Bounds on the lowest ²Σ⁺ and ⁴Σ⁺ levels of three electrons on charges 3/2, 3/2, 3/2 and 1 (line, R = 1.5 bohr)

Three electrons move in the continuum around fixed point charges: X(1), X(2), X(3) and X(4) lie on a line in that order, with spacing R, where R = 1.5. In atomic units Ĥ = h₁ + h₂ + h₃ + 1/r₁₂ + 1/r₁₃ + 1/r₂₃, with h = −∇²/2 − (3/2)/r_X(1) − (3/2)/r_X(2) − (3/2)/r_X(3) − 1/r_X(4). Energies omit the Coulomb energy among the centres, (3/2)/1.5 + 2·(9/4)/1.5 + (3/2)/3 + (9/4)/3 + (3/2)/4.5 ≈ 5.583. The point group is C∞v, of whose rotations about the z axis only multiples of 45° are used to sort the states. In each of the sectors ²Σ⁺ (totally symmetric) and ⁴Σ⁺, the levels are E₀ ≤ E₁ ≤ …, with each multiplet counted once. Enclose E₀.

Bounds are rounded outwards (lower ones and ρ down, upper ones up). Percentage gaps come from the printed numbers.

The simplest bound unites the centres. With the hydrogen-like g_A = −∇²/2 − 5.5/r_A, h = (3/11)g_X(1) + (3/11)g_X(2) + (3/11)g_X(3) + (2/11)g_X(4), so dropping the repulsion and filling each g's shells gives at least −34.03125 for doublets (1s² 2s) and −22.6875 for quartets (1s 2s 2p). The states of h below −0.78 are counted by the eigenvalues above 1 of its Birman–Schwinger kernel. Expanding that in 1540 Sturmians, with a bound on the rest, shows that eigenvalue number 26 is at most 0.984, so there are only 25: 9×σ + 5×π + 2×δ + φ. Gaussian orbitals |i⟩ approximate those, and δ + 5×σ + 3×π more allow for correlation. Bounds on their residuals prove h ≥ Σ eᵢ|i⟩⟨i| − 0.78(1 − P), where P projects on all 38. These are the main ones used below, with their radius about the centre of charge, their mean inverse distance from each kind of centre (which shows where they sit) and their e:

orbital | √⟨r²⟩ | ⟨1/r_X(1)⟩ | ⟨1/r_X(2)⟩ | ⟨1/r_X(3)⟩ | ⟨1/r_X(4)⟩ | e
1σ | 1.19 | 0.63 | 1.34 | 0.99 | 0.42 | −3.584
2σ | 1.70 | 0.83 | 0.78 | 1.09 | 0.54 | −3.006
3σ | 2.10 | 1.09 | 0.86 | 0.60 | 0.52 | −2.379
1π | 1.93 | 0.45 | 0.65 | 0.58 | 0.37 | −1.922
4σ | 2.6 | 0.40 | 0.55 | 0.78 | 1.00 | −1.790
5σ | 2.6 | 0.39 | 0.53 | 0.47 | 0.33 | −1.533
1δ | 2.9 | 0.33 | 0.40 | 0.38 | 0.30 | −1.199
6σ | 3.6 | 0.49 | 0.36 | 0.32 | 0.32 | −1.173
1φ | 4.2 | 0.24 | 0.27 | 0.27 | 0.23 | −0.795

Without repulsion a configuration has its bare energy, the sum of its e. Bazley's projection restores part of the repulsion: by Cauchy–Schwarz, 1/r₁₂ is at least the operator that is (Q r₁₂ Q)⁻¹ on a set Q of orbital pairs and 0 elsewhere. One use of it is to split Ĥ into pairs, as half the sum of hᵢ + hⱼ + 2/rᵢⱼ. Each term is then above −5.682 (³Σ⁺) as a triplet and −5.824 (¹Σ⁺) as a singlet. That gives (3/4)(−5.682 − 5.824) ≥ −8.630 for doublets, which have on average 3/2 pairs of each kind, and (3/2)(−5.682) ≥ −8.523 for quartets, whose three pairs are all triplets. With the three projected repulsions kept together, a state with an electron outside P is only known to lie above the other two electrons' bound plus that electron's −0.78. That is a ceiling on the bounds, at −6.416 − 0.78 = −7.196 for doublets and −6.116 − 0.78 = −6.896 for quartets. With all pairs in Q, the sectors with the lowest bounds are:

sector | lowest configuration | bare | configurations | E₀ ≥
²Σ⁺ | (1σ)² 2σ | −3.584 − 3.584 − 3.006 = −10.174 | 2189 | −8.339
²Π | (1σ)² 1π | −3.584 − 3.584 − 1.922 = −9.090 | 3086 | −7.384
²Δ | (1σ)² 1δ | −3.584 − 3.584 − 1.199 = −8.367 | 2243 | ceiling
²Φ | (1σ)² 1φ | −3.584 − 3.584 − 0.795 = −7.963 | 1483 | ceiling
²Σ⁻ | 1σ (1π)² | −3.584 − 1.922 − 1.922 = −7.428 | 1279 | ceiling
⁴Σ⁺ | 1σ 2σ 3σ | −3.584 − 3.006 − 2.379 = −8.969 | 906 | −7.596
⁴Π | 1σ 2σ 1π | −3.584 − 3.006 − 1.922 = −8.512 | 1444 | −7.128
⁴Δ | 1σ 2σ 1δ | −3.584 − 3.006 − 1.199 = −7.789 | 1030 | ceiling
⁴Σ⁻ | 1σ (1π)² | −3.584 − 1.922 − 1.922 = −7.428 | 710 | ceiling
⁴Φ | 1σ 2σ 1φ | −3.584 − 3.006 − 0.795 = −7.385 | 674 | ceiling

The next bare energies in ²Σ⁺ are 1σ (2σ)² at −9.596, (1σ)² 3σ at −9.547 and 1σ 2σ 3σ at −8.969. The next bare energies in ⁴Σ⁺ are 1σ 2σ 4σ at −8.380, 1σ 2σ 5σ at −8.123 and 1σ 2σ 6σ at −7.763. With Q limited to pairs of the lowest orbitals (20 s in all), the ceiling and the first two levels' bounds are:

orbitals | ²Σ⁺ ceiling | E₀ ≥ | E₁ ≥ | ⁴Σ⁺ ceiling | E₀ ≥ | E₁ ≥
2 | −7.261 | −8.861 | −8.534 | −6.934 | −8.534 | −7.945
3 | −7.241 | −8.437 | −8.252 | −6.915 | −7.926 | −7.686
5 | −7.236 | −8.431 | −8.247 | −6.915 | −7.926 | −7.686
7 | −7.226 | −8.405 | −8.019 | −6.907 | −7.650 | −7.301
12 | −7.225 | −8.398 | −8.011 | −6.906 | −7.645 | −7.220
18 | −7.220 | −8.390 | −8.002 | −6.904 | −7.633 | −7.131
25 | −7.218 | −8.385 | −7.998 | −6.903 | −7.630 | −7.128
31 | −7.208 | −8.368 | −7.981 | −6.899 | −7.609 | −7.104
38 | −7.196 | −8.339 | −7.953 | −6.896 | −7.596 | −7.087

For a normalized ψ of K symmetrized correlated Gaussians, λ = ⟨Ĥ⟩ is an upper bound and r = (Ĥ − λ)ψ is the residual. If λ < ρ ≤ E₁, then (Ĥ − E₀)(Ĥ − ρ) ≥ 0, which gives Temple's E₀ ≥ λ − ‖r‖²/(ρ − λ). Even with half its kinetic energy, h is certified to stay above −5. So with T the electrons' kinetic energy and any s > 0, Ĥ + c ≥ (T + s)/2 for c = 15 + s/2. Dividing the product by Ĥ + c discounts the residual's short wavelengths, and gives the weighted bound E₀ ≥ λ − μ(ρ + c)/(ρ − λ) for a certified μ ≥ 2⟨r|(T + s)⁻¹|r⟩. Both norms are rounded up far enough to cover the rounding of λ.

²Σ⁺ has ρ = −7.953, s = 2 and c = 16:

K | λ | ‖r‖² | μ | Temple's bound | weighted bound | seconds
4 | −7.994 | 5.05 | 0.344 | −131.2 | −75.511 | 0.1
8 | −8.124 | 4.46 | 0.238 | −34.3 | −19.324 | 0.4
16 | −8.201 | 3.62 | 0.132 | −22.8 | −12.485 | 0.9
32 | −8.249 | 2.67 | 0.0582 | −17.27 | −9.832 | 2.5
64 | −8.269 | 1.69 | 0.0228 | −13.62 | −8.850 | 8.3
128 | −8.277 | 0.938 | 0.00645 | −11.18 | −8.438 | 26
256 | −8.2794 | 0.553 | 0.00169 | −9.98 | −8.3211 | 95

In the last row ρ − λ = 0.3264, so the weighted bound subtracts 0.00169·8.047/0.3264 ≤ 0.0417.

⁴Σ⁺ has ρ = −7.087, s = 5 and c = 17.5:

K | λ | ‖r‖² | μ | Temple's bound | weighted bound | seconds
4 | −7.354 | 5.10 | 0.212 | −26.5 | −15.622 | 0.2
8 | −7.451 | 4.20 | 0.142 | −19.0 | −11.514 | 0.3
16 | −7.519 | 3.22 | 0.0649 | −14.98 | −9.084 | 0.8
32 | −7.550 | 2.19 | 0.0257 | −12.29 | −8.129 | 2.5
64 | −7.561 | 1.26 | 0.00881 | −10.22 | −7.755 | 8.5
128 | −7.5655 | 0.722 | 0.00257 | −9.08 | −7.6215 | 33
256 | −7.5665 | 0.406 | 0.000574 | −8.414 | −7.5790 | 110

In the last row ρ − λ = 0.4795, so the weighted bound subtracts 0.000574·10.413/0.4795 ≤ 0.0125.

Here are the lower bounds together. In brackets is each one's gap to the best upper bound, relative to the ionization energy (the ion's ground energy, from a separate trial function, less this level's upper bound: −6.383 + 8.279 = 1.896 for ²Σ⁺) and the mean electron repulsion (1.313 for ⁴Σ⁺).

method | ²Σ⁺ | ⁴Σ⁺
united centres | −34.032 (1358%) | −22.688 (1152%)
bare | −10.174 (100%) | −8.969 (107%)
pairs | −8.630 (18%) | −8.523 (73%)
Bazley, 38 orbitals | −8.339 (3.1%) | −7.596 (2.2%)
Temple | −9.98 (90%) | −8.414 (65%)
weighted | −8.3211 (2.2%) | −7.5790 (0.95%)
E₀ ∈ | [−8.3211, −8.2794] | [−7.5790, −7.5665]

⁴Σ⁺ − ²Σ⁺ is in [0.7004, 0.7546], and the first row whose bound on ⁴Σ⁺ proves that order is "Bazley, 38 orbitals". Adding at least 5.583 for the centres puts ²Σ⁺ above −2.739, at least 0.636 above separated centres with one 1s electron on a charge 3/2, one 1s electron on another charge 3/2 and one 1s electron on another charge 3/2 (−9/8 − 9/8 − 9/8 = −3.375). Adding at least 5.583 for the centres puts ⁴Σ⁺ above −1.996, at least 1.379 above separated centres with one 1s electron on a charge 3/2, one 1s electron on another charge 3/2 and one 1s electron on another charge 3/2. The lowest doublet is ²Σ⁺, as the same methods give ²Π ≥ −7.384 and at least −7.196 in every other sector. The lowest quartet is ⁴Σ⁺, as the same methods give ⁴Π ≥ −7.128 and at least −6.896 in every other sector. The last trial functions have these means, which are not bounds (Σ runs over the electrons or their pairs, and equivalent centres are averaged):

state | kinetic energy | r₁₂ | Σ1/rᵢⱼ | Σ1/r_X(1) | Σ1/r_X(2) | Σ1/r_X(3) | Σ1/r_X(4)
²Σ⁺ | 3.461 | 2.30 | 1.676 | 2.270 | 2.934 | 2.774 | 1.450
⁴Σ⁺ | 4.197 | 2.76 | 1.313 | 2.430 | 2.727 | 2.476 | 1.629